Ground state of 3 logarithmic charges on the interval (−1, 2) beside 3 fixed charges

3 classical unit charges move on the interval (−1, 2), with the pair energy −ln|x − x′|. Each also has the energy U(x) = −2 ln|x + 1| − ln|x| − ln|x − 2|, from a charge 2 fixed at −1, a charge 1 fixed at 0 and a charge 1 fixed at 2. Find the lowest energy E₀, and how many charges lie on each side of 0.

Bounds, including the cost of any other n, are rounded outwards (lower ones down, upper ones up). Gaps come from the printed bounds.

With the order fixed, and the number n of charges left of 0, every term is convex, so the energy lies above its tangent plane and a stationary point is that sector's minimum. Following Stieltjes, let y = Π(x − x_i). The force on x_i from the other mobile charges is y″/(2y′), and must equal U′ = −2/(x + 1) − 1/x − 1/(x − 2). So (x³ − x² − 2x)y″ + (8x² − 8x − 4)y′ vanishes at all 3 zeros of y, and is a multiple of y. The leading power fixes the factor as 30x + λ, with λ still free.

Moving 30xy to the left leaves a tridiagonal eigenvalue problem for λ:
1 ↦ −30x
x ↦ −22x² − 8x − 4
x² ↦ −12x³ − 18x² − 12x
x³ ↦ −30x³ − 24x²
The leading minors of λ minus this matrix, by the three-term recursion, are
λ
λ² + 8λ − 120
λ³ + 26λ² − 240λ − 2160
λ⁴ + 56λ³ + 252λ² − 11664λ − 30240

The last has 4 real roots. Each gives a y with a different n, as isolating its zeros in interval arithmetic shows, so every sector is covered. Σx and E use the unrounded zeros.
λ | Σx | zeros | n | E, at least
−44.956 | −1.246 | −0.707, −0.403, −0.136 | 3 | 7.4699
−21.114 | 0.74 | −0.61, −0.234, 1.585 | 2 | 0.7130
−2.529 | 2.289 | −0.46, 1.05, 1.7 | 1 | −2.3891
12.599 | 3.55 | 0.566, 1.231, 1.753 | 0 | −2.540137
Each sector attains its E, so −2.540137 ≤ E₀ ≤ −2.540136, with n = 0. Any other n costs at least 0.15 more. For n = 0, y ≈ x³ − 3.550x² + 3.847x − 1.221.

Cluster bounds, for comparison. Averaging over all subsets of m charges, E is 6/(m(m − 1)) times the mean energy of a subset in the weaker field tU, with t = (m − 1)/2. The same equation gives a subset's minimum. The last column is the gap per pair, relative to the unit coupling.
m | t | best positions | minimum | factor | lower bound | gap
2 | 1/2 | 0.668, 1.695 | −1.14139 | 3 | −3.425 | 29%